Handy–Bessis bounds for the potential −30x³ + 30x on −1 < x < 1

A particle is held in −1 < x < 1 by hard walls, where ψ = 0. It has H = ½p² + V, with V = −30x³ + 30x and ħ = m = 1. V has a local minimum of −11.5 at x ≈ −0.577; a local maximum of 11.5 at x ≈ 0.577. Bound the lowest level, E₀.

Bounds, including derived ones, are rounded outwards (lower ones down, upper ones up). Widths and widening factors come from the printed numbers.

The lowest state has no node, so μₜ = ∫xᵗψ dx are the moments of a positive measure. For a test function h, (H − E)h = R with
  R = −0.5h″ + (−30x³ + 30x − E)h.
At E = E₀, ∫Rψ dx = −σ₋h(−1) − σ₊h(1), where σ₋ = 0.5|ψ′| at x = −1 and σ₊ = 0.5|ψ′| at x = 1. Taking h = xᵗ gives
  −30μₜ₊₃ + 30μₜ₊₁ − Eμₜ − 0.5t(t − 1)μₜ₋₂ + σ₋·(−1)ᵗ + σ₊ = 0
With μ₀ = 1, in terms of E, μ₁, μ₂, μ₃ and μ₄,
  σ₊ = 0.5E − 15μ₁ + 0.5Eμ₁ − 15μ₂ + 15μ₃ + 15μ₄
  σ₋ = 0.5E − 15μ₁ − 0.5Eμ₁ + 15μ₂ + 15μ₃ − 15μ₄
  μ₅ = (−1 + E − 30μ₁ − Eμ₂ + 60μ₃)/30
  μ₆ = (−3μ₁ + Eμ₁ − 30μ₂ − Eμ₃ + 60μ₄)/30

Their Hankel matrix must be positive, also when weighted by 1 − x². Where that fails, some h has R > 0 and is not negative at a wall, which the integral above forbids at E₀. At E = −9,
  h = x³ − 0.6x + 0.44
  h″ = 6x
  R = −30x⁶ + 48x⁴ − 4.2x³ − 18x² + 4.8x + 3.96
R is positive for −1 < x < 1, with minimum 0.10 at x ≈ −0.519. As h > 0 too, the local energy E + R/h exceeds E, and E₀ > −9 (Barta).
At E = −8,
  h = −x⁵ + 20x⁴ + 60x³ + 20x² − 13x + 6.3
  h″ = −20x³ + 240x² + 360x + 40
  R = 30x⁸ − 600x⁷ − 1830x⁶ − 8x⁵ + 2350x⁴ + 901x³ − 350x² − 95x + 30.4
R is positive for −1 < x < 1, with minimum 0.72 at x ≈ −0.526. Also h > 0, so E₀ > −8.
At E = −4.6,
  h = −x⁷ − 4x⁶ + 2x⁵ + 7x⁴ − 1.7x³ − 1.75x² + 1.663x − 0.286
  h″ = −42x⁵ − 120x⁴ + 40x³ + 84x² − 10.2x − 3.5
  R = 30x¹⁰ + 120x⁹ − 90x⁸ − 334.6x⁷ + 92.6x⁶ + 292.7x⁵ − 8.69x⁴ − 71.74x³ − 0.16x² + 4.1698x + 0.4344
R is positive for −1 < x < 1, with minimum 0.0020 at x ≈ −0.719. Here h(−1) = 0.001 and h(1) = 1.927, and h changes sign at x ≈ 0.226 and just inside the wall. Kept only where h < 0, so that hR < 0, the test function is a trial state of energy below E, so E₀ < −4.6.
The table has the best bounds found as more moments are used, each with an exactly checked h. Diagonalization guides the search for E. The interval's width is relative to the first excitation energy, E₁ − E₀ ≈ 10.8.

moments up to | matrix size | E₀ | width | seconds
x⁴ | 3 | ≥ −11.6 | — | 0.02
x⁶ | 4 | ≥ −8.1 | — | 0.02
x⁸ | 5 | [−7.2, 1.4] | 0.80 | 0.04
x¹⁰ | 6 | [−6.9, −4.9] | 0.19 | 0.04
x¹² | 7 | [−5.92, −5.43] | 0.045 | 0.04
x¹⁴ | 8 | [−5.773, −5.713] | 0.0056 | 0.07
x¹⁶ | 9 | [−5.747, −5.733] | 0.0013 | 0.08
x²⁰ | 11 | [−5.73915, −5.73854] | 5.6×10⁻⁵ | 0.1
x²⁴ | 13 | [−5.7388073, −5.7388013] | 5.6×10⁻⁷ | 0.1
x²⁸ | 15 | [−5.7388047, −5.7388044] | 2.8×10⁻⁸ | 0.2

With moments up to x¹²: leaving out the matrix weighted by 1 − x² widens the interval to [−7.0, −4.9], by a factor of 4.3.

E₀ is concave in the coefficient of x³ in V, with slope ⟨x³⟩. The same method gives E₀ ≥ −5.435598 at −32 and E₀ ≥ −6.055311 at −28. The chords to E₀ ≤ −5.7388044 at −30 put ⟨x³⟩ in [−0.1583, −0.1516], and diagonalization gives −0.1549.

Let E* be the lowest level for V = −30x³ + 15x. With test functions h,
  R = −0.5h″ + (−30x³ + 15x − E)h
  −30μₜ₊₃ + 15μₜ₊₁ − Eμₜ − 0.5t(t − 1)μₜ₋₂ + σ₋·(−1)ᵗ + σ₊ = 0
  σ₊ = 0.5E − 7.5μ₁ + 0.5Eμ₁ − 7.5μ₂ + 15μ₃ + 15μ₄
  σ₋ = 0.5E − 7.5μ₁ − 0.5Eμ₁ + 7.5μ₂ + 15μ₃ − 15μ₄
  μ₅ = (−1 + E − 15μ₁ − Eμ₂ + 45μ₃)/30
At E = −2,
  h = −x⁵ + 2x³ − x² − x + 1.19
  h″ = −20x³ + 12x − 2
  R = 30x⁸ − 75x⁶ + 28x⁵ + 60x⁴ − 36.7x³ − 17x² + 9.85x + 3.38
R is positive for −1 < x < 1, with minimum 0.012 at x ≈ −0.379. Also h > 0, so E* > −2.
At E = 4,
  h = x⁵ − 2x⁴ − 4x³ + 3.3x² + 3x − 1.25
  h″ = 20x³ − 24x² − 24x + 6.6
  R = −30x⁸ + 60x⁷ + 135x⁶ − 133x⁵ − 142x⁴ + 93x³ + 43.8x² − 18.75x + 1.7
R is positive for −1 < x < 1, with minimum 0.097 at x ≈ 0.162. Here h(−1) = 0.05 and h(1) = 0.05, and h changes sign at x ≈ −0.982 and 0.348, so E* < 4.
Moments up to x²⁸ put E* in [0.0411827, 0.0411829], and E* − E₀ in [5.7799871, 5.7799876].